Do the charges −1, −0.95 and 1 bind at masses 1, 1 and 1?

In the 3D continuum (ħ = 1), three particles with masses 1, 1 and 1 and charges −1, −0.95 and 1 have
H = p₁²/2 + p₂²/2 + p₃²/2 + 0.95/r₁₂ − 1/r₁₃ − 0.95/r₂₃.
E is the bottom of the spectrum at zero total momentum, with no exchange symmetry imposed.

Final and intermediate bounds are rounded outwards (lower ones down, upper ones up), with their coefficients rounded in the safe direction and the limit on ε down. Percentages come from the printed numbers.

1. The threshold. The atom 13 has reduced mass 1/2 and energy −1/4 and the atom 23 has reduced mass 1/2 and energy −0.225625, so binding means E < −1/4.

2. One exponential. Any state's mean energy bounds E from above. Put r₁₂ = x + y, r₁₃ = x + z, r₂₃ = y + z, with volume r₁₂r₁₃r₂₃ dx dy dz. For the weight exp(−αx − βy − γz), let Π = αβγ. In units of 1/Π³, the overlap (the integral of 1) is 2(α + β + γ)(αβ + αγ + βγ) − 4Π, and the integral of 1/r₁₂ is 2α²β² + (α + β + γ)Π. By parts, ψ = e^(−F) has ⟨p²⟩ = ⟨∇²F⟩/2. Between two exponentials with exponents a, b and a′, b′ at a particle, its p² gives (a + b)(a′ + b′) − (ab′ + a′b)(1 − cos θ), with θ the angle there, and the integral of 1 − cos θ₁ is 4α²(β + γ). Take ψ = exp(−13r₁₃/2 − r₂₃/2).
ψ² has (α, β, γ) = (13, 1, 14), Π = 182 and overlap 2·28·209 − 4·182 = 10976. 1/r₁₂ gives 2·13² + 5096 = 5434, 1/r₁₃ gives 2·182² + 5096 = 71344 and 1/r₂₃ gives 2·14² + 5096 = 5488.
Then p₁² gives (13/2)·71344 = 463736, p₂² gives (1/2)·5488 = 2744 and p₃² gives (13/2)·71344 + (1/2)·5488 = 466480. The kinetic energy is (1/2)·463736 + (1/2)·2744 + (1/2)·466480 = 466480 and the net attraction is −0.95·5434 + 71344 + 0.95·5488 = 71395.3.
Multiplying the exponents by λ gives ⟨H⟩ ≤ 42.5λ² − 6.50467λ. At λ ≈ 0.07653, E ≤ −6.50467²/(4·42.5) ≤ −0.24888. That is 0.45% above −1/4.

3. Two exponentials. Take ψ = φ + 0.8χ, with φ = exp(−2r₁₃ − 5r₂₃) and χ = exp(−5r₁₃ − r₂₃).
φ² has (α, β, γ) = (4, 10, 14), Π = 560 and overlap 2·28·236 − 4·560 = 10976. 1/r₁₂ gives 2·40² + 15680 = 18880, 1/r₁₃ gives 2·56² + 15680 = 21952 and 1/r₂₃ gives 2·140² + 15680 = 54880.
Then p₁² gives 2·21952 = 43904, p₂² gives 5·54880 = 274400 and p₃² gives 2·21952 + 5·54880 = 318304. The kinetic energy is (1/2)·43904 + (1/2)·274400 + (1/2)·318304 = 318304 and the net attraction is −0.95·18880 + 21952 + 0.95·54880 = 56152.
φχ has (α, β, γ) = (7, 6, 13), Π = 546 and overlap 2·26·211 − 4·546 = 8788. 1/r₁₂ gives 2·42² + 14196 = 17724, 1/r₁₃ gives 2·91² + 14196 = 30758 and 1/r₂₃ gives 2·78² + 14196 = 26364. The three 1 − cos θ give 3724, 2880 and 8788.
Then p₁² gives 10·8788 = 87880, p₂² gives 5·8788 = 43940 and p₃² gives 42·8788 − 27·8788 = 131820. The kinetic energy is (1/2)·87880 + (1/2)·43940 + (1/2)·131820 = 131820 and the net attraction is −0.95·17724 + 30758 + 0.95·26364 = 38966.
χ² has (α, β, γ) = (10, 2, 12), Π = 240 and overlap 2·24·164 − 4·240 = 6912. 1/r₁₂ gives 2·20² + 5760 = 6560, 1/r₁₃ gives 2·120² + 5760 = 34560 and 1/r₂₃ gives 2·24² + 5760 = 6912.
Then p₁² gives 5·34560 = 172800, p₂² gives 6912 and p₃² gives 5·34560 + 6912 = 179712. The kinetic energy is (1/2)·172800 + (1/2)·6912 + (1/2)·179712 = 179712 and the net attraction is −0.95·6560 + 34560 + 0.95·6912 = 34894.4.
Relative to φ², the other two have the weights 1.6·(40/39)³ ≈ 1.726260 and 0.64·(7/3)³ ≈ 8.130370. The sums are about 82343.49 for the norm, 2006985 for the kinetic energy and 407121.8 for the attraction.
Multiplying the exponents by λ gives ⟨H⟩ ≤ 24.3734λ² − 4.94418λ. At λ ≈ 0.1014, E ≤ −4.94418²/(4·24.3734) ≤ −0.25073.

Result: E ≤ −0.25073. The system is bound by at least 0.25073 − 1/4 = 0.00073, or about 0.29% of the atom's binding energy, which step 2's state missed. A large basis gives −0.25493 (uncertified), so the proof finds about 15% of the binding.
Step 3's state has ⟨1/r₁₂⟩ ≤ 0.127, ⟨1/r₁₃⟩ ≈ 0.438 and ⟨1/r₂₃⟩ ≈ 0.193. So it stays below −1/4 while the coefficient of 1/r₁₂ is under 0.95 + 0.00073/0.127 ≥ 0.9557.

Second case. Three particles with masses 1, 1 and 1 and charges −1, −1 and 1.05 have
H = p₁²/2 + p₂²/2 + p₃²/2 + 1/r₁₂ − 1.05/r₁₃ − 1.05/r₂₃.

1. The threshold. The atom 13 has reduced mass 1/2 and energy −0.275625, so binding means E < −0.275625. Far away, particle 2 feels −1/(20r), which guarantees some binding but not how much.

2. One exponential. Take ψ = exp(−r₁₃/2 − 9r₂₃/2).
ψ² has (α, β, γ) = (1, 9, 10), Π = 90 and overlap 2·20·109 − 4·90 = 4000. 1/r₁₂ gives 2·9² + 1800 = 1962, 1/r₁₃ gives 2·10² + 1800 = 2000 and 1/r₂₃ gives 2·90² + 1800 = 18000.
Then p₁² gives (1/2)·2000 = 1000, p₂² gives (9/2)·18000 = 81000 and p₃² gives (1/2)·2000 + (9/2)·18000 = 82000. The kinetic energy is (1/2)·1000 + (1/2)·81000 + (1/2)·82000 = 82000 and the net attraction is −1962 + 1.05·2000 + 1.05·18000 = 19038.
Multiplying the exponents by λ gives ⟨H⟩ ≤ 20.5λ² − 4.7595λ. At λ ≈ 0.1161, E ≤ −4.7595²/(4·20.5) ≤ −0.27625. That is 0.23% below −0.275625.

3. Two exponentials. Take ψ = φ + χ, with φ = exp(−3r₁₃ − r₂₃) and χ = exp(−r₁₃ − 3r₂₃).
φ² has (α, β, γ) = (6, 2, 8), Π = 96 and overlap 2·16·76 − 4·96 = 2048. 1/r₁₂ gives 2·12² + 1536 = 1824, 1/r₁₃ gives 2·48² + 1536 = 6144 and 1/r₂₃ gives 2·16² + 1536 = 2048.
Then p₁² gives 3·6144 = 18432, p₂² gives 2048 and p₃² gives 3·6144 + 2048 = 20480. The kinetic energy is (1/2)·18432 + (1/2)·2048 + (1/2)·20480 = 20480 and the net attraction is −1824 + 1.05·6144 + 1.05·2048 = 6777.6.
φχ has (α, β, γ) = (4, 4, 8), Π = 128 and overlap 2·16·80 − 4·128 = 2048. 1/r₁₂ gives 2·16² + 2048 = 2560, 1/r₁₃ gives 2·32² + 2048 = 4096 and 1/r₂₃ gives 2·32² + 2048 = 4096. The three 1 − cos θ give 768, 768 and 2048.
Then p₁² gives 3·2048 = 6144, p₂² gives 3·2048 = 6144 and p₃² gives 16·2048 − 10·2048 = 12288. The kinetic energy is (1/2)·6144 + (1/2)·6144 + (1/2)·12288 = 12288 and the net attraction is −2560 + 1.05·4096 + 1.05·4096 = 6041.6.
χ² mirrors φ², so φχ counts with the relative weight (3/4)³ = 27/64. The sums are about 2912 for the norm, 25664 for the kinetic energy and 9326.4 for the attraction.
Multiplying the exponents by λ gives ⟨H⟩ ≤ 8.81319λ² − 3.20274λ. At λ ≈ 0.1817, E ≤ −3.20274²/(4·8.81319) ≤ −0.29097.

Result: E ≤ −0.29097. The system is bound by at least 0.29097 − 0.275625 ≥ 0.01534, or about 5.6% of the atom's binding energy. A large basis gives −0.29736 (uncertified), so the proof finds about 71% of the binding.
Step 3's state has ⟨1/r₁₂⟩ ≤ 0.182, ⟨1/r₁₃⟩ ≈ 0.363 and ⟨1/r₂₃⟩ ≈ 0.363. So it stays below −0.275625 while the coefficient of 1/r₁₂ is under 1 + 0.01534/0.182 ≥ 1.084. Its symmetry also makes ⟨H⟩ the same for the inverse masses 1 ± ε, whose threshold is −0.55125/(2 − ε). Since 2 − 0.55125/0.29097 > 0.10, those bind for all ε ≤ 0.10.